Random springs in a harmonic Lieb lattice: the zero-point energy

Atoms of mass 1 (A) and 3 (B) on the infinite Lieb lattice (A sites at the corners of squares and B sites on their edges) have one displacement x each. An A site (1/3 of all) has 4 neighbours, and a B site has 2 neighbours. A bond costs ½K(x_i − x_j)², with K = 1, and each site has a tether x². Independently, with probability 1/2, each bond has its stiffness multiplied by 4.
Bound the quantum ground-state energy per atom, e, with ħ = 1.

Bounds and ranges, including those in percent, are rounded outwards (lower ends down, upper ends up). Gaps and other percentages come from the printed bounds.

Let ξ = 1 or 4 be the factor on a bond's stiffness, so that ξ_k = ⟨ξᵏ⟩ = 5/2, 17/2, 65/2, 257/2. With D the force-constant matrix in mass-weighted coordinates, e = ½ tr √D per atom. This is 0.781457 to 0.781458 if every ξ = 1, and 1.270685 to 1.270686 if every ξ = 4. It is jointly concave in the ξ's and, as a trace norm, jointly convex in their square roots. By Jensen's inequality, the uniform crystal with ξ = 5/2 gives e ≤ 1.0564, and that with ξ = 9/4 = ⟨√ξ⟩² gives e ≥ 1.0160. Raising one ξ lowers D^(−1/2), and with it the slope of e in any other, so e is also concave in the probability. Two pure domains thus give e ≥ 1/2 × 0.781457 + 1/2 × 1.270685 ≥ 1.0260.

At most μ₀ = 1 mode per atom can have ω > 0. The moments μ_k = tr Dᵏ per atom are sums over closed walks on the springs. Staying on one has the weight K(1/m_i + 1/m_j), and stepping to another at the same atom ±K/m (a tether is a spring with one end fixed). Using one bond j times brings a factor ξ_j:
μ₁ = 10/9 + (16/9)ξ₁ = 50/9
μ₂ = 44/27 + (160/27)ξ₁ + (64/27)ξ₂ + (112/27)ξ₁² = 1688/27
μ₃ = 232/81 + (448/27)ξ₁ + (320/27)ξ₂ + (656/27)ξ₁² + (256/81)ξ₃ + (448/27)ξ₁ξ₂ + 8ξ₁³ = 71057/81
μ₄ = 1328/243 + (10496/243)ξ₁ + (128/3)ξ₂ + (7808/81)ξ₁² + (5120/243)ξ₃ + (3328/27)ξ₁ξ₂ + 64ξ₁³ + (1024/243)ξ₄ + (7168/243)ξ₁ξ₃ + (1520/81)ξ₂² + (544/9)ξ₁²ξ₂ + 8ξ₁⁴ = 6415315/486

Now 2e sums ω over the modes, and μ_k sums ω²ᵏ. By Hölder's inequality, e ≤ ½√(μ₀μ₁) ≤ 1.1786 and e ≥ ½√(μ₁³/μ₂) ≥ 0.8280. Polynomials that are nonnegative for ω ≥ 0 and have no odd power beyond ω, summed over the modes, do better:
(ω − 1.5)²(ω − 4)²(ω² + 11ω + 36.25) = ω⁶ − 42.5ω⁴ + 841.5625ω² − 1996.5ω + 1305 ≥ 0, so 3993e ≤ 1305μ₀ + 841.5625μ₁ − 42.5μ₂ + μ₃, or e ≤ 1.0520.
ω(ω − 2)²(ω − 4)²(11ω³ + 132ω² + 556ω + 864) = 11ω⁸ − 456ω⁶ + 6576ω⁴ − 47360ω² + 55296ω ≥ 0, so 110592e ≥ 47360μ₁ − 6576μ₂ + 456μ₃ − 11μ₄, or e ≥ 0.9658.

Such polynomials with n double roots need the moments up to μ_2n, and the best roots are Gauss nodes. The moments are exact, from an expansion in the fluctuations of ξ with the listed number of terms.
n | μ_2n/μ_(2n−1) | terms | e ≥ | e ≤ | gap/upper bound | seconds from n − 1 to n
2 | 15.0 | 115 | 0.967 | 1.051 | 8.0% | 0.002
3 | 16.1 | 547 | 1.0210 | 1.0418 | 2.0% | 0.005
4 | 16.9 | 2510 | 1.0311 | 1.0400 | 0.86% | 0.01
5 | 17.5 | 11146 | 1.0356 | 1.0392 | 0.35% | 0.04
6 | 17.9 | 48622 | 1.03806 | 1.03901 | 0.091% | 0.2
8 | 18.6 | 902236 | 1.038786 | 1.038953 | 0.016% | 5
9 | 18.8 | 3835178 | 1.038885 | 1.038945 | 0.0058% | 25
In all, 1.038885 ≤ e ≤ 1.038945.

The random mixture lies 1.248% to 1.255% above two pure domains. At other probabilities, with n = 8:
probability | μ₁ | μ₂ | e ≥ | e ≤ | excess over domains
0.1 | 154/45 | 15032/675 | 0.835027 | 0.835086 | 0.559% to 0.567%
0.25 | 38/9 | 971/27 | 0.913401 | 0.913512 | 1.06% to 1.08%
0.75 | 62/9 | 2531/27 | 1.157855 | 1.157949 | 0.825% to 0.834%
0.9 | 346/45 | 77432/675 | 1.226272 | 1.226332 | 0.369% to 0.375%